Moment hierarchy for a compass-type model on the stacked kagome lattice, K = (1, 1, 1)

Spins 1/2 with Pauli matrices σ = (X, Y, Z) sit on the infinite stacked kagome lattice (identical layers directly above each other). Its 3D cell has three sites (A1 to A3), and A2(0,1,0) is A2 shifted by (0,1,0) cells. Each cell's nine bonds form three symmetry classes:
class 1, K₁ = 1: x-bonds A1–A2, A1–A3, A2–A3 (in a layer, making triangles)
class 2, K₂ = 1: y-bonds A1–A2(0,1,0), A1–A3(−1,1,0), A2–A3(−1,0,0) (in a layer, making triangles)
class 3, K₃ = 1: y-bonds A1–A1(0,0,1), A2–A2(0,0,1), A3–A3(0,0,1) (between layers, making chains)
H = Σ K σᵞᵢσᵞⱼ counts each bond once. Here γ is the bond's own axis. Bound the ground-state energy per site, e.

Bounds and proved ranges are rounded outwards (lower ends down, upper ends up). Gaps and percentages come from the printed numbers.

Let k₁, k₂, k₃ be the means of ⟨σᵞσᵞ⟩ over each class. Then e = k₁ + k₂ + k₃. A site's half of its bonds splits by axis into anticommuting sums, with norms (1, 2) at A1. Their squares add, so e ≥ −√(1² + 2²) ≥ −2.2361.

Any state bounds e from above. These repeat a unit along the given cell vectors, perhaps with commuting or disjoint gates on top, so that interval arithmetic can evaluate them on the infinite lattice.
optimized unit | repeated by | e ≤
six unentangled spins | (1,0,0) (0,1,1) (0,0,2) | −1.3333
six spins with 18 commuting gates exp(−iθSᶻSᶻ), one a bond, in local axes | (1,0,0) (0,1,1) (0,0,2) | −1.4141
one 12-site cluster | (1,0,0) (0,1,2) (0,1,−2) | −1.4144
one 12-site cluster joined by four 3-site gates | (1,0,0) (0,1,1) (0,1,−3) | −1.4144

The matrix ⟨P†Q⟩ over any list of operators is positive semidefinite in every state. A ground state averaged over symmetries keeps its energy, so entries can be equated under translations and 12 point operations, and many vanish or coincide by spin symmetries and time reversal. Optimizing over the remaining entries, or moments, is a semidefinite program, whose dual certificate is verified in interval arithmetic. The list is centred on A1, with 1 included, and reach is the sum of an operator's sites' distances from the centre, in bonds. For example, with A1, A2, A2(0,1,0), A1(0,0,1) as sites 0 to 3, the matrix's real part includes
P \ Q | X₀ | X₁ | iZ₀Y₂ | iZ₀Y₃
X₀ | 1 | k₁ | k₂ | k₃
X₁ | k₁ | 1 | 0 | 0
iZ₀Y₂ | k₂ | 0 | 1 | ⟨Y₂Y₃⟩
iZ₀Y₃ | k₃ | 0 | ⟨Y₂Y₃⟩ | 1

rung | operators added (how many) | moments | e ≥ | relative gap to −1.4144 | uncertified k₁, k₂, k₃ | seconds
1 | X, Y, Z to reach 1 (21); H's own bond strings to reach 1 (6) | 5 | −1.6344 | 16% | −0.23, −0.48, −0.93 | <0.1
2 | X, Y, Z to reach 5 (747); H's own bond strings to reach 6 (130) | 417 | −1.4980 | 5.9% | −0.27, −0.33, −0.89 | 0.3
3 | other Pauli strings on bonds to reach 10 (4704) | 486 | −1.4543 | 2.8% | −0.22, −0.33, −0.91 | 0.7
4 | products of spins two steps apart to reach 5 (1935) | 1110 | −1.4527 | 2.7% | −0.22, −0.33, −0.90 | 2
5 | three-spin products to reach 3 (1107) | 1251 | −1.4245 | 0.71% | −0.17, −0.33, −0.93 | 4
6 | H's own bond strings to reach 8 (304); three-spin products to reach 6 (5589) | 4647 | −1.4233 | 0.63% | −0.17, −0.33, −0.93 | 64
Three-spin products live on connected triples.

Starting from rung 5's −1.4245, each group of operators is either dropped or extended by one shell, and the extensions' gains were used to choose rung 6:
operators | e ≥ if dropped | next reach (how many) | moments | e ≥ if extended
X, Y, Z | −1.4257 | not run | – | –
H's own bond strings | −1.4263 | 7 (260) | 1897 | −1.4242
other Pauli strings on bonds | −1.4258 | not run | – | –
products of spins two steps apart | −1.4274 | 6 (4023) | 1824 | −1.4244
three-spin products | −1.4527 | 4 (1755) | 1694 | −1.4238
Dropping three-spin products costs most, 0.0282 or 279% of that rung's gap. Of the extensions that were run, that of three-spin products gains most, 0.0007 or 6.9% of that rung's gap. Adding other Pauli strings on bonds gained 0.0437 at first, but only 0.0013 of that is lost by dropping them now.

Rung 6 raises the −2.2361 found by hand to −1.4233, with a separate certificate that isn't printed. So −1.4233 ≤ e ≤ −1.4144, which is 0.0811 to 0.0900 below the unentangled state's −1.3333. Diagonalizing 12 sites with periods (1,0,1) (1,−1,−1) (0,1,−2) gives an uncertified −1.4152. Minimizing and maximizing a mean under rung 5 and e ≤ −1.4144 bounds it too.
symmetry-averaged mean | rung 6, uncertified | best trial state | proved range
k₁ | −0.166 | −0.148 | −0.217 to −0.116
k₂ | −0.326 | −0.321 | −0.333 to −0.310
k₃ | −0.931 | −0.945 | −0.969 to −0.876

At other values of K₂, rung 5 and a state with commuting gates, its repeating unit and angles chosen afresh for each row, give these bounds, beside the rung's uncertified means:
K₂ | e ≥ | e ≤ | relative gap | k₁ | k₂ | k₃
0.25 | −1.1826 | −1.1761 | 0.55% | −0.18 | −0.32 | −0.92
0.5 | −1.2626 | −1.2548 | 0.62% | −0.18 | −0.32 | −0.93
0.75 | −1.3433 | −1.3342 | 0.68% | −0.17 | −0.32 | −0.93
1.25 | −1.5061 | −1.4946 | 0.77% | −0.17 | −0.33 | −0.93
1.5 | −1.5880 | −1.5754 | 0.80% | −0.16 | −0.33 | −0.93
2 | −1.7522 | −1.7380 | 0.82% | −0.16 | −0.33 | −0.93